Anticommutation bounds for Ising bonds with mixed axes in a field on a ring of 10 with third-neighbour bonds

With Pauli matrices X, Y, Z on 10 sites, H is the sum of
3XᵢXⱼ on i–j = 1–10, 2–3, 4–5, 6–7, 8–9
ZᵢZⱼ on i–j = 1–2, 1–4, 1–8, 2–5, 2–9, 3–4, 3–6, 3–10, 4–7, 5–6, 5–8, 6–9, 7–8, 7–10, 9–10
−2Zᵢ on every site
Bound its lowest eigenvalue E₀.

Bounds, including those on the stars' eigenvalues, are rounded outwards (lower ones down, upper ones up). Percentages come from the printed bounds.

The 30 terms alone give E₀ ≥ −5×3 − 15×1 − 10×2 = −50. If strings P anticommute in pairs, (Σ cP)² = Σ c². Split H into such groups, and add up their minima:
  3X₁X₁₀ − 2Z₁ ≥ −√13
  3X₂X₃ − 2Z₂ ≥ −√13
  3X₄X₅ − 2Z₄ ≥ −√13
  3X₆X₇ − 2Z₆ ≥ −√13
  3X₈X₉ − 2Z₈ ≥ −√13
  the 20 terms left, one by one, ≥ −25
So E₀ ≥ −5×√13 − 15×1 − 5×2 ≥ −43.028.

Halving some terms between two groups does better:
  1.5X₁X₁₀ − 2Z₁ ≥ −2.5
  1.5X₁X₁₀ − 2Z₁₀ ≥ −2.5
  1.5X₂X₃ − 2Z₂ ≥ −2.5
  1.5X₂X₃ − 2Z₃ ≥ −2.5
  1.5X₄X₅ − 2Z₄ ≥ −2.5
  1.5X₄X₅ − 2Z₅ ≥ −2.5
  1.5X₆X₇ − 2Z₆ ≥ −2.5
  1.5X₆X₇ − 2Z₇ ≥ −2.5
  1.5X₈X₉ − 2Z₈ ≥ −2.5
  1.5X₈X₉ − 2Z₉ ≥ −2.5
  the 15 terms left, one by one, ≥ −15
So E₀ ≥ −10×2.5 − 15×1 ≥ −40.000.

Or split H into stars, each with the field on a site and half of each of its bonds. Their lowest eigenvalues are at least −3.808 for {1…10}, so E₀ ≥ −38.08.

From above, take a stabilizer state with Z₄ = Z₅ = Z₈ = Z₉ = +1 and X₁X₁₀ = X₂X₃ = X₆X₇ = −1. Then Z₅Z₈ = Z₅·Z₈ = +1 (frustrated). The other 22 terms average 0, as each anticommutes with one of these (X₄X₅ with Z₄, X₈X₉ with Z₈, Z₁Z₂ with X₁X₁₀, Z₁Z₄ with X₁X₁₀, Z₁Z₈ with X₁X₁₀, Z₂Z₅ with X₂X₃, Z₂Z₉ with X₂X₃, Z₃Z₄ with X₂X₃, …). So E₀ ≤ −3×3 − 4×2 + 1 = −16.

Diagonalization certifies −20.27003 ≤ E₀ ≤ −20.27002. Relative to that upper bound, the groups are 97.3% off, the stars 88% and the stabilizer state 21%. A moment bound minimizes ⟨H⟩ requiring only ⟨O†O⟩ ≥ 0, for O in the span of 1 and:
  the 30 single Paulis (10 moments after symmetry): E₀ ≥ −32.657, 61% off
  the 30 terms, knowing only which anticommute (Lovász): E₀ ≥ −38.079, 88% off
  the terms, with their true products (41 moments): E₀ ≥ −21.787, 7.5% off
  + all strings on a site or bond (75 moments, 0.1 s): E₀ ≥ −20.535, 1.3% off
  + products of touching terms (136 moments, 0.3 s): E₀ ≥ −20.2713, 0.0063% off
  + products of any two terms (447 moments, 13 s): E₀ ≥ −20.27003, <0.001% off

Uncertified means of each type of term:
term | Lovász | last relaxation | a ground state
XX | −0.394 | −0.876 | −0.876
ZZ | −0.919 | 0.042 | 0.042
Z | 0.919 | 0.388 | 0.388